Temple and Schur bounds for Ni₄ as a centred triangle

All 4 sites are Ni²⁺ (s = 1). H = Σ J Sᵢ·Sⱼ over 6 bonds (model values, cm⁻¹):
J = 10 on 2–3, 3–4
J = 8 on 1–4
J = −8 on 1–3
J = 7 on 1–2
J = 4 on 2–4
Bound E(S), the lowest energy of total spin S, and find the ground state's spin.

Bounds are rounded outwards (lower ones down, upper ones up), and the squared elements w and the terms of Schur's sum are rounded up. Errors and differences come from the printed numbers.

With S(…) summing spins, H is H₀ = −8 S₁·S₃ + 4 S₂·S₄ + 8 S(1,3)·S(2,4) plus V = −S₁·S₂ + 2 S₂·S₃ + 2 S₃·S₄. If S(1,3) and S(2,4) have spins a and b, H₀ has Kambe's levels ε = −8 a(a+1) − 2 b(b+1) + 4 S(S+1) + 8. Piece by piece,
  2 S₃·S(2,4) ≥ −2×1×(2 + 1) = −6
  −S₁·S₂ ≥ −1×1 = −1
So V ≥ −6 − 1 = −7.

By Weyl, a sector's nth level is at least its nth ε − 7; ρ is this bound for n = 2. Its first Kambe state has ⟨H⟩ = η ≥ E, where each bond of V adds J × projection factors × the dot product of the groups it joins. V's squared elements w to other states follow from 6j symbols, and only nonzero ones are listed. Temple gives E ≥ η − Σw/(ρ − η) if η < ρ. The Schur complement gives E ≥ L if L < ρ and Σ w/(ε − 7 − L) ≤ η − L.

S = 0, 3 multiplets: (a, b) = (2, 2) at ε = −52, (1, 1) at −12, (0, 0) at 8.
  η = −52 − 1×(1/2)×(1/2)×(−6) + 2×(1/2)×(1/2)×(−6) + 2×(1/2)×(1/2)×(−6) = −56.5, and ρ = −19.
  To (1, 1) at −12: w = (−1 − 2 + 2)²×5/12 < 0.4167
  Temple: E ≥ −56.5 − 0.4167/37.5 ≥ −56.51112.
  Schur: L = −56.51111 works, as 0.4167/37.51111 ≤ 0.011109 ≤ 0.01111.

S = 1, 6 multiplets: (a, b) = (2, 2) at ε = −44, (2, 1) at −36, (1, 2) at −12, (1, 1) at −4, …
  η = −44 − 1×(1/2)×(1/2)×(−5) + 2×(1/2)×(1/2)×(−5) + 2×(1/2)×(1/2)×(−5) = −47.75, and ρ = −43.
  To (2, 1) at −36: w = (−1 + 2 − 2)²×3/16 = 0.1875
  To (1, 2) at −12: w = (−1 − 2 − 2)²×3/16 = 4.6875
  To (1, 1) at −4: w = (−1 − 2 + 2)²×5/16 = 0.3125
  Temple: E ≥ −47.75 − 5.1875/4.75 ≥ −48.84211.
  Schur: L = −47.95815 works, as 0.1875/4.95815 + 4.6875/28.95815 + 0.3125/36.95815 ≤ 0.037817 + 0.161872 + 0.008456 = 0.208145 ≤ 0.20815.

Diagonalization certifies −56.5096924 ≤ E(0) ≤ −56.5096923. Errors from that upper end, relative to η − E ≈ −56.5 + 56.5096923 = 0.0096923, with Schur and Ritz keeping the lowest Kambe states exactly:
  Weyl: ≥ −59 (25694%)
  Temple: ≥ −56.51112 (15%)
  1 state: ≥ −56.51111 (15%), ≤ −56.5 (100%)
  2 states: ≥ −56.5096930 (<0.01%), ≤ −56.5096877 (0.047%)
Second-order perturbation theory, −56.5 − 0.4167/40 ≈ −56.51042, is too low by 7.5% of η − E.

For other spins Weyl gives E(2) ≥ −35 from (2, 2), E(3) ≥ −11 from (2, 2), E(4) ≥ 21 from (2, 2). So S = 0 is lowest, by between −47.95815 + 56.5096923 = 8.5515423 and −47.75 + 56.5096924 = 8.7596924 cm⁻¹.